Ground-state bootstrap of two coupled Kerr oscillators with two-photon driving

Bosonic modes a and b have, with no cut-off on the number of quanta,
  H = a†²a² − a†a + 0.25(a†² + a²) + b†²b² − b†b + 0.25(b†² + b²) + (a†²b + b†a²).
Bound its lowest eigenvalue E₀ on both sides.

Bounds, including derived ones, are rounded outwards (lower ones down, upper ones up). Widths, growth factors and percentages come from the printed numbers, and keep two significant digits.

Means are taken in a ground state, averaged over a → −a and complex conjugation, so they are real. The equations of motion are
  [a, H] = 2a†a² + 2a†b + 0.5a† − a
  [b, H] = 2b†b² + a² + 0.5b† − b
Stationarity, ⟨[O, H]⟩ = 0, gives
  O = b: 2⟨b†b²⟩ + ⟨a²⟩ − 0.5⟨b⟩ = 0
  O = a²: 4⟨a†a³⟩ + 4⟨a†ab⟩ + ⟨a†a⟩ + 2⟨b⟩ + 0.5 = 0
  O = b²: 4⟨b†b³⟩ + 2⟨a²b⟩ + ⟨b†b⟩ + 0.5 = 0
  O = b†a²: 4⟨a†b†a³⟩ − 2⟨b†²a²b⟩ − ⟨a†²a²⟩ + 4⟨a†b†ab⟩ − 0.5⟨a²b⟩ + ⟨b†a²⟩ + ⟨a†ab⟩ + 2⟨b†b⟩ + 0.5⟨b⟩ = 0
No operator lowers the ground energy, so ⟨O†[H, O]⟩ ≥ 0:
  O = a: −2⟨a†²a²⟩ − 2⟨b†a²⟩ − 0.5⟨a²⟩ + ⟨a†a⟩ ≥ 0
  O = a†: 2⟨a†²a²⟩ + 2⟨b†a²⟩ + 0.5⟨a²⟩ + 3⟨a†a⟩ − 1 ≥ 0
  O = b: −2⟨b†²b²⟩ − ⟨b†a²⟩ − 0.5⟨b²⟩ + ⟨b†b⟩ ≥ 0
  O = b†: 2⟨b†²b²⟩ + ⟨b†a²⟩ + 0.5⟨b²⟩ + 3⟨b†b⟩ − 1 ≥ 0
  O = a†a: −4⟨b†a²⟩ − ⟨a²⟩ ≥ 0
  O = a†b: 2⟨a†²b†a²b⟩ − 2⟨a†b†²ab²⟩ − ⟨a†b†a³⟩ + 2⟨b†²a²b⟩ + 0.5⟨b†a²b⟩ − 0.5⟨a†ab²⟩ + 4⟨a†b†ab⟩ − 2⟨b†²b²⟩ − ⟨b†a²⟩ − 0.5⟨b²⟩ ≥ 0

For a short certificate, H equals −5.8 + v†Gv, where the positive pivots of G's Gaussian elimination show that it is a sum of squares:
  v = (a², b†b, a†a, b, b†, 1), G = [0.75, 0, 0, 1, 0, 0.25; 0, 1, 0, 0.032, −0.032, −1.93; 0, 0, 0.25, 0, 0, −0.625; 1, 0.032, 0, 1.654, 0.25, 0.1; 0, −0.032, 0, 0.25, 0.206, −0.068; 0.25, −1.93, −0.625, 0.1, −0.068, 5.594], pivots ≈ 0.75, 1.0, 0.25, 0.32, 0.0078, 0.13
So E₀ ≥ −5.8. With squares only, the optimum has ⟨(a†a − 2)(a†a − 3)⟩ = −0.076, which no whole number of quanta allows. Imposing the sign of such products, near the mean numbers that diagonalization gives for the Kerr modes and their total, closes 1.3% of its distance from the best upper bound found below.

By themselves, squares O†O with O above degree 2 add nothing, since their leading terms can't cancel. They count in the rows that impose both ⟨O†O⟩ ≥ 0 and ⟨O†[H, O]⟩ ≥ 0, which do not use the products. The table has the least and greatest ⟨H⟩ that the constraints allow, for all O up to a degree, from exactly checked semidefinite duals. The width between them is relative to 0.953, the best upper bound's gain over the best coherent state, whose energy is about −3.187.

constraints | free moments | lower | upper | width | seconds
squares only | 21 | −4.7619 | none | — | 0.03
squares and such products | 21 | −4.7539 | none | — | 0.07
both, degree 2 | 31 | −4.735 | −0.633 | 4.3 | 0.08
both, degree 3 | 69 | −4.230 | −2.698 | 1.6 | 0.5
both, degree 4 | 127 | −4.14016 | −3.790 | 0.37 | 4
both, degree 5 | 209 | −4.139735966 | −4.1364 | 0.0035 | 45

A trial state with 30 oscillator states a mode gives E₀ ≤ −4.139735965. With constraints left out at degree 4, each bound's distance from the opposite end of the best interval, [−4.139735966, −4.139735965], grows by the factor in brackets:

restriction | lower | upper
O above degree 2 only annihilates | −4.699 (×1300) | −1.209 (×8.4)
O above degree 2 has at most one creation operator | −4.213 (×170) | −2.172 (×5.6)
no O above degree 2 mixes modes | −4.289 (×350) | −2.319 (×5.2)
⟨O†[H, O]⟩ ≥ 0 only to degree 3, stationarity kept | −4.1413 (×3.7) | −3.383 (×2.2)
⟨O†O⟩ only to degree 3 | −4.211 (×170) | −3.516 (×1.8)

With ⟨H⟩ at most the trial state's energy, the constraints bound other means, beside uncertified values.

mean of | certified at degree 4 | an optimum with squares only
a†a | [1.9887, 1.9929] | 2.42
b†b | [1.6897, 1.6937] | 1.78
a†²a² | [3.344, 3.358] | 3.60
a†² + a² | [−2.279, −2.265] | −1.50
a†b†ab | [2.865, 2.880] | 4.27

The best coherent state, rounded to a = −0.7 + 1.1i and b = 0.3 + 1.2i, gives E₀ ≤ −3.162. On the Fock states |1, 2⟩, |1, 3⟩, |3, 1⟩, |3, 2⟩, |5, 1⟩,
  H = [−1, 0, 2√3, 0.25√6, 0; 0, 2, 0, 3√2, 0; 2√3, 0, 2, 0, 0.5√5; 0.25√6, 3√2, 0, 3, 2√10; 0, 0, 0.5√5, 2√10, 14],
and the vector (1, 0.5, −0.66, −0.68, 0.28) gives E₀ ≤ −3.70. The ratio ⟨a†²a²⟩/⟨a†a⟩² is in [0.8419, 0.8491], so the number distribution is narrower than Poisson's. The covariance of a†a and b†b is negative, in [−0.511, −0.480].